Bounding an observable with 2-RDM conditions: 6 electrons in 6 orbitals of TiHN with its Ti–H bond stretched to 2.70 Å

TiHN, bent to 120°, with its Ti–H bond stretched from 1.73 to 2.70 Å. Bond lengths in Å: Ti–N 1.60. We keep 6 electrons in 6 atom-centred combinations of RHF/def2-SVP orbitals, and freeze the other 24. They are 1 = d(Ti→N), 2 = sp(N→Ti), 3 = dxy(Ti), 4 = p(N), 5 = s(Ti), 6 = s(H).

H = Σ h_pq E_pq + ½ Σ (pq|rs)(E_pq E_rs − δ_qr E_ps), where E_pq = a_p†a_q + b_p†b_q, and a and b annihilate up and down electrons. Our bounds are for this finite model, defined by these rounded integrals, with h_pq = h_qp, (pq|rs) = (qp|rs) = (rs|pq) and all others zero. Repulsion integrals under 4 were replaced by their mean field. All energies are in millihartree.
h11 = −2189, h22 = −2413, h33 = −2080, h44 = −2189, h55 = −1461, h66 = −1421, h12 = 307, h13 = 3, h14 = −1, h15 = −71, h16 = 21, h23 = −11, h24 = −5, h25 = −76, h26 = −17, h34 = 101, h35 = 76, h36 = −15, h45 = −9, h46 = −7, h56 = −47
(11|11) = 707, (11|22) = 404, (11|33) = 625, (11|44) = 329, (11|55) = 322, (11|66) = 204, (22|22) = 801, (22|33) = 378, (22|44) = 648, (22|55) = 243, (22|66) = 159, (33|33) = 629, (33|44) = 327, (33|55) = 320, (33|66) = 204, (44|44) = 671, (44|55) = 231, (44|66) = 157, (55|55) = 260, (55|66) = 213, (66|66) = 554
(12|12) = 14, (13|13) = 21, (15|15) = 10, (23|23) = 5, (24|24) = 49, (25|25) = 4, (34|34) = 8, (35|35) = 12, (45|45) = 6, (56|56) = 10
(11|15) = 4, (11|16) = 10, (11|25) = 9, (11|26) = 4, (11|34) = 24, (11|35) = −30, (11|36) = 16, (11|56) = −4, (22|12) = −47, (22|15) = 13, (22|24) = −4, (22|25) = −7, (22|26) = 18, (22|35) = −13, (22|36) = 11, (22|45) = 9, (22|46) = 11, (22|56) = −17, (33|15) = 8, (33|16) = 9, (33|24) = −4, (33|25) = 11, (33|34) = 23, (33|35) = −28, (33|36) = 17, (33|56) = −4, (44|12) = −25, (44|15) = 12, (44|24) = −5, (44|26) = 10, (44|35) = −9, (44|36) = 9, (44|45) = 9, (44|46) = 12, (44|56) = −16, (55|25) = 4, (55|34) = 6, (55|35) = −9, (55|56) = 4, (66|15) = −4, (66|34) = 4, (66|35) = −10, (66|36) = −9, (66|45) = −13, (66|46) = 10, (66|56) = 5
(12|34) = 5, (13|24) = 6, (13|35) = −4, (14|24) = −5, (23|24) = −7, (24|35) = −5, (45|56) = −4

We want two-sided bounds on A = n5, the number of electrons in s(Ti), in the lowest singlet. Which conditions matter for it? The variational 2-RDM (two-electron reduced density matrix) lower bound, or bootstrap, is a semidefinite program. Its unknowns are the one- and two-body moments (expectation values), and it minimizes ⟨H⟩ under conditions that the true state meets. The moments that it finds, the minimizer, need not be those of any state. They can be taken real, and averaged over spin rotations. We start with the sum rules ⟨N⟩ = 6, ⟨E_pq N⟩ = 6⟨E_pq⟩ and ⟨S²⟩ = 0, and with ⟨O†O⟩ ≥ 0 for every O that removes two electrons (the P condition), adds two (Q) or moves one (G). To bound A, we minimize ⟨A⟩ or ⟨−A⟩ instead, with the ceiling ⟨H⟩ ≤ −7744.60, which is just above the energy of the trial state. At each step we try further conditions, going on to larger ones, up to a limit, if none gains much. We shortlist them by their results, and from that list keep the cheapest that narrows the range at least two thirds as much as the best. Tables also give the gain in the energy bound.

For orbital 1, say, α1 = a1†a1, β1 = b1†b1, α1′ = 1 − α1, n1 = E11, m1 = 2 − n1, q1 = n1 − 1, S1 is its spin, and s1 projects on single occupation. A configuration lists the number of electrons in each orbital. We compare with a trial state, here the lowest singlet eigenvector, at −7744.605. Its main configurations, with their weights rounded down, are 111111 20.6%, 111102 15.6%, 110211 10.4%, 021111 8.5%, 110202 6.8%, 021102 6.0%. Numbers are computed in floating point unless they are called proved. Proved bounds are rounded outwards. Unproved energies and gains can be off by 1 in their last digit, as we round them so that they add up. Working uses the printed numbers, an expectation value given without working uses the unrounded moments, and a 0 may be a small number rounded.

The trial state has ⟨A⟩ = 0.6196. Adding λA to H, made Hermitian, would change its energy by λ⟨A⟩ − ½χλ² to second order, with χ = 2.75 per hartree. So actual states with a small extra energy g can shift ⟨A⟩ by about √(2χg). P, Q and G bound the energy by −7750.187, which is g = 5.587 below the ceiling, and that suggests a range of ±0.1753. Diagonalizing H + λA for all λ shows that actual singlet states within that g shift it by −0.1758 and +0.1719 at most.

Step 1. The range is 0.4472 to 0.7951, a width of 0.3479. We always look at the end that is further from the trial state's value. Here that is the upper end, the minimizer of ⟨−A⟩. We show a few of the moments, rounded, in units of 10⁻⁴. We mostly pick ones that differ a lot from the trial state's, or that A or a test below depends on.
moment | meaning | trial state | minimizer
n5 | electrons in s(Ti) | 6196 | 7951
q5 | excess electrons in s(Ti) | −3804 | −2049
q6 | excess electrons in s(H) | 3763 | 2113
q3q5 | excess electrons in dxy(Ti) times excess electrons in s(Ti) | 655 | 323
E51 | an electron from d(Ti→N) to s(Ti) | 73 | 245
E52 | an electron from sp(N→Ti) to s(Ti) | 435 | 641
E65n6 | an electron from s(Ti) to s(H), times electrons in s(H) | 6661 | 5889
Against the trial state, the minimizer changes the terms of H that move no electrons by −4.86. Among the others, it saves most on moving an electron from sp(N→Ti) to s(Ti) (−2.71), then an electron from d(Ti→N) to s(Ti) (−1.38), then an electron from s(Ti) to s(H) (−1.17).

In the first two steps we search separately for broken equations ⟨[H, E_pq]⟩ = 0, and may reserve a numbered test for one of them, even if other kinds of test promise more. To find the other numbered tests, we scan thousands of simple inequalities at the minimizer, and pick a few that it breaks, favouring short ones with a large estimated gain.

(1) An eigenstate's energy doesn't change to first order when s(Ti) is rotated into s(H), so ⟨[H, E65]⟩ = 0. We write out the commutator's largest terms, with the moments as plain numbers, and add the others last.
⟨[H, E65]⟩ = ⟨−379 E65 + 321 E65n6 − 116 E65q3 + 83.5 q6 − 83.5 q5 + 27 E65m5 − 74 E65q4 + …⟩ = −379(0.8508) + 321(0.5889) − 116(−0.2166) + 83.5(0.2113) − 83.5(−0.2049) + 27(0.5846) − 74(0.2037) + 16.34 ≈ −56.49, which is impossible.

Erdahl's T1 condition is ⟨O†O + OO†⟩ ≥ 0 for any sum O of products of three annihilators. The three-body terms cancel.
(2) This tests the amplitude for moving an electron from d(Ti→N) to s(Ti) with the T1 operators u = a1a3a4, v = a3a4a5 and w = a3a4a6, writing (u,v) for ⟨u†v + vu†⟩.
(u,u) = ⟨α1α3α4 + α1′α3′α4′⟩ = ⟨¼ + ¼ q1q3 + ¼ q1q4 + ¼ q3q4 + ⅓ S1·S3 + ⅓ S1·S4 + ⅓ S3·S4⟩ = 60
(v,v) = ⟨α3α4α5 + α3′α4′α5′⟩ = ⟨¼ + ¼ q3q4 + ¼ q3q5 + ¼ q4q5 + ⅓ S3·S4 + ⅓ S3·S5 + ⅓ S4·S5⟩ = 49
(w,w) = ⟨α3α4α6 + α3′α4′α6′⟩ = ⟨¼ + ¼ q3q4 + ¼ q3q6 + ¼ q4q6 + ⅓ S3·S4 + ⅓ S3·S6 + ⅓ S4·S6⟩ = 12
(u,v) = ⟨−a5†a1 + a5†a1α3 + a5†a1α4⟩ = ⟨−⅙ E51 + ⅙ E51q3 + ⅙ E51q4 − ⅙ E31E53 − ⅙ E41E54⟩ = −67
(u,w) = ⟨−a6†a1 + a6†a1α3 + a6†a1α4⟩ = ⟨−⅙ E61 + ⅙ E61q3 + ⅙ E61q4 − ⅙ E31E63 − ⅙ E41E64⟩ = −3
(v,w) = ⟨−a6†a5 + a6†a5α3 + a6†a5α4⟩ = ⟨−⅙ E65 + ⅙ E65q3 + ⅙ E65q4 − ⅙ E35E63 − ⅙ E45E64⟩ = −22
For O = 2u + 2v + w, (O,O) = 4(60) + 4(49) + 12 + 8(−67) + 4(−3) + 4(−22) = −188, which is impossible. The trial state gives 87.

T2 is like T1, but for products of a creator followed by two annihilators. T2′ extends T2 by letting each of its two squares add its own single annihilators, on any of the same orbitals, to O. Braces limit O to some orbitals. Three sets in braces give the orbitals for each of O's three factors. Doublet or quartet limits O to that spin. We can ask that a few orbitals have a positive reduced density matrix, with only the electron numbers and spins that the other orbitals can complete. Its higher moments are new unknowns, shared with any other condition on those orbitals. A triangle inequality says that the probabilities of an occupation pattern on three spin orbitals and of its opposite have a nonnegative sum. The Brillouin conditions are ⟨[H, E_pq]⟩ = 0, which holds in any eigenstate.
A condition's cost is its number of Lagrange multipliers: one for an equation or inequality, and r(r + 1)/2 for each spin block with r rows, which makes 2034 for P, Q and G.
To search for good orbitals for a type of condition, we estimate the gains of many choices for the end that we look at, solve with up to three of the most promising, and list the best for that end. Other candidates may just take the orbitals of a numbered test. In all we solve with 14 conditions, and list 8.
condition | cost | energy gain | least ⟨A⟩ | greatest ⟨A⟩ | width
(1) alone | 1 | 0.000 | 0.5278 | 0.7259 | 0.1981
Brillouin conditions | 15 | 0.000 | 0.5459 | 0.7183 | 0.1724
T1 on {3}{4}{1,5,6} | 27 | 0.033 | 0.4475 | 0.7942 | 0.3467
doublet T2 on {1,3,4}†{5,6}{5,6} | 78 | 0.000 | 0.4472 | 0.7950 | 0.3478
density matrix of {1,2,4} | 105 | 0.201 | 0.4504 | 0.7917 | 0.3413
quartet T2 on {3,4,5,6} | 300 | 0.245 | 0.4516 | 0.7924 | 0.3408
T2′ on {3,4,5,6}†{6}{3,5} | 336 | 0.132 | 0.4484 | 0.7924 | 0.3440
all triangle inequalities | 440 | 0.000 | 0.4472 | 0.7951 | 0.3479
The Brillouin conditions close 0% of the energy gap, but 50% of the range. We keep (1) alone.

Step 2. We look at the upper end, the minimizer of ⟨−A⟩.
moment | meaning | trial state | minimizer
n5 | electrons in s(Ti) | 6196 | 7259
q5 | excess electrons in s(Ti) | −3804 | −2741
s6 | s(H) singly occupied | 5624 | 6752
E52 | an electron from sp(N→Ti) to s(Ti) | 435 | 753
E54 | an electron from p(N) to s(Ti) | 292 | 895

(3) An eigenstate's energy doesn't change to first order when dxy(Ti) is rotated into s(Ti), so ⟨[H, E53]⟩ = 0.
⟨[H, E53]⟩ = ⟨285 E53m3 − 38 E65 − 191 E53 + 28 s3 − 152 E54 − 13 E43 − 9.5 + …⟩ = 285(−0.1046) − 38(0.7744) − 191(−0.136) + 28(0.6061) − 152(0.0895) − 13(−0.8517) − 9.5 + 15.23 ≈ −13.09, which is impossible.

(4) This tests the amplitude for moving two electrons from p(N) and s(Ti) to dxy(Ti) and s(H) with the T1 operators u = a3a6b6, v = a4a5b6 and w = a3a5b6.
(u,u) = ⟨α3α6β6 + α3′α6′β6′⟩ = ⟨½ − ½ s6 + ½ q3q6⟩ = 1253
(v,v) = ⟨α4α5β6 + α4′α5′β6′⟩ = ⟨¼ + ¼ q4q5 + ¼ q4q6 + ¼ q5q6 + ⅓ S4·S5 − ⅓ S4·S6 − ⅓ S5·S6⟩ = 3240
(w,w) = ⟨α3α5β6 + α3′α5′β6′⟩ = ⟨¼ + ¼ q3q5 + ¼ q3q6 + ¼ q5q6 + ⅓ S3·S5 − ⅓ S3·S6 − ⅓ S5·S6⟩ = 3393
(u,v) = ⟨a3†a6†a5a4⟩ = ⟨⅙ E34E65 − ⅙ E64E35⟩ = −1993
(u,w) = ⟨−a6†a5 + a6†a5α3 + a6†a5β6⟩ = ⟨−⅓ E65 + ½ E65n6 + ⅙ E65q3 − ⅙ E35E63⟩ = 703
(v,w) = ⟨−a4†a3 + a4†a3α5 + a4†a3β6⟩ = ⟨⅙ E43q5 + ⅓ E43q6 − ⅙ E53E45 + ⅙ E63E46⟩ = −2
For O = 5u + 3v − w, (O,O) = 25(1253) + 9(3240) + 3393 + 30(−1993) − 10(703) − 6(−2) = −2930, which is impossible. The trial state gives 7263.

We solve with 24 conditions, and list 10. From a long list like this one we also drop some at random, but never the best of all for that end.
condition | cost | energy gain | least ⟨A⟩ | greatest ⟨A⟩ | width
(3) alone | 1 | 0.000 | 0.5365 | 0.7202 | 0.1837
(4) with any coefficients | 6 | 0.000 | 0.5278 | 0.7254 | 0.1976
Brillouin conditions | 15 | 0.000 | 0.5459 | 0.7183 | 0.1724
density matrix of {3,5,6} | 105 | 0.127 | 0.5290 | 0.7245 | 0.1955
T1 on {3,4,5,6} | 220 | 0.251 | 0.5300 | 0.7233 | 0.1933
density matrix of {1,2,5,6} | 860 | 0.524 | 0.5314 | 0.7175 | 0.1861
T1 on {1,2,3,4,5} | 875 | 0.816 | 0.5345 | 0.7153 | 0.1808
quartet T2 on {1,3,4,5,6}†{1,3,5,6}{2,3,5,6} | 1275 | 0.750 | 0.5328 | 0.7154 | 0.1826
T2′ on {3,4,5,6}†{3,5,6}{4,5,6} | 2380 | 0.359 | 0.5310 | 0.7219 | 0.1909
all of T1 | 2695 | 1.920 | 0.5449 | 0.7010 | 0.1561
The Brillouin conditions close 0% of the energy gap, and 13% of the range. We keep all of T1.

Step 3. We look at the upper end, the minimizer of ⟨−A⟩.
moment | meaning | trial state | minimizer
n5 | electrons in s(Ti) | 6196 | 7010
s6 | s(H) singly occupied | 5624 | 6551
S5·S6 | spin correlation of s(Ti) and s(H) | −4108 | −4769
E51 | an electron from d(Ti→N) to s(Ti) | 73 | 288
E52 | an electron from sp(N→Ti) to s(Ti) | 435 | 645

Three-positivity is ⟨O†O⟩ ≥ 0 for every O with terms of degree one and three, with the three-body moments as new unknowns.
We solve with 14 conditions, and list 7.
condition | cost | energy gain | least ⟨A⟩ | greatest ⟨A⟩ | width
Brillouin conditions | 15 | 0.000 | 0.5576 | 0.6952 | 0.1376
T1 on {1,2,3,4} | 220 | 0.000 | 0.5449 | 0.7010 | 0.1561
T2′ on {1,2,4,5}†{1,2}{1,4} | 744 | 0.044 | 0.5450 | 0.7006 | 0.1556
T1 on {1,2,3,4,5} | 875 | 0.000 | 0.5449 | 0.7010 | 0.1561
three-positivity on {1,2,4} | 1094 | 0.211 | 0.5471 | 0.6988 | 0.1517
density matrices of {1,2,3,4} and {1,2,4,5} | 1720 | 2.182 | 0.5734 | 0.6743 | 0.1009
quartet T2 on {1,2,3,4,5,6}†{1,3,4,5}{2,3,4,5} | 1830 | 0.009 | 0.5450 | 0.7008 | 0.1558
We keep the density matrices of {1,2,3,4} and {1,2,4,5}.

Step 4. We look at the upper end, the minimizer of ⟨−A⟩.
moment | meaning | trial state | minimizer
n5 | electrons in s(Ti) | 6196 | 6743
s6 | s(H) singly occupied | 5624 | 6238
S5·S6 | spin correlation of s(Ti) and s(H) | −4108 | −4551
E51 | an electron from d(Ti→N) to s(Ti) | 73 | 223
E52 | an electron from sp(N→Ti) to s(Ti) | 435 | 585

We solve with 22 conditions, and list 10.
condition | cost | energy gain | least ⟨A⟩ | greatest ⟨A⟩ | width
Brillouin conditions | 15 | 0.031 | 0.5802 | 0.6689 | 0.0887
density matrix of {1,2,6} | 105 | 0.000 | 0.5734 | 0.6743 | 0.1009
density matrix of {1,3,4,5} | 860 | 0.475 | 0.5842 | 0.6669 | 0.0827
T1 on {1,2,3,4,5} | 875 | 0.000 | 0.5734 | 0.6743 | 0.1009
T2 on {2,3,4,5,6}†{5,6}{3,5,6} | 940 | 0.019 | 0.5735 | 0.6739 | 0.1004
quartet T2 on {1,3,4,5,6}†{1,3,4,5,6}{2,3,4,5,6} | 2850 | 0.033 | 0.5740 | 0.6737 | 0.0997
T2′ on {2,3,5,6} | 2928 | 0.043 | 0.5735 | 0.6728 | 0.0993
T2 on {1,2,4,5,6}†{2,5,6}{1,4,5,6} | 6085 | 0.138 | 0.5745 | 0.6707 | 0.0962
T2′ on {1,2,3,4,6} | 10455 | 0.459 | 0.5826 | 0.6667 | 0.0841
T2′ on {1,2,3,5,6}†{1,3,4,5}{1,2,3,4,5,6} | 17363 | 1.007 | 0.5922 | 0.6489 | 0.0567
We keep T2′ on {1,2,3,5,6}†{1,3,4,5}{1,2,3,4,5,6}.

For comparison, we add whole conditions to P, Q and G in place of ours.
condition | cost | energy gap | width | width with the Brillouin conditions too
all of T1 | 2695 | 3.662 | 0.2818 | 0.1376
all of T2′ | 30201 | 1.082 | 0.1545 | 0.0756

For the conditions that we kept, the Lagrange multipliers write A and −A as constants plus terms with nonnegative expectation values (sum-of-squares certificates, too long to print). Rounding them and the trial state, checking in exact arithmetic and rounding the result outwards proves 0.5922 ≤ ⟨A⟩ ≤ 0.6489.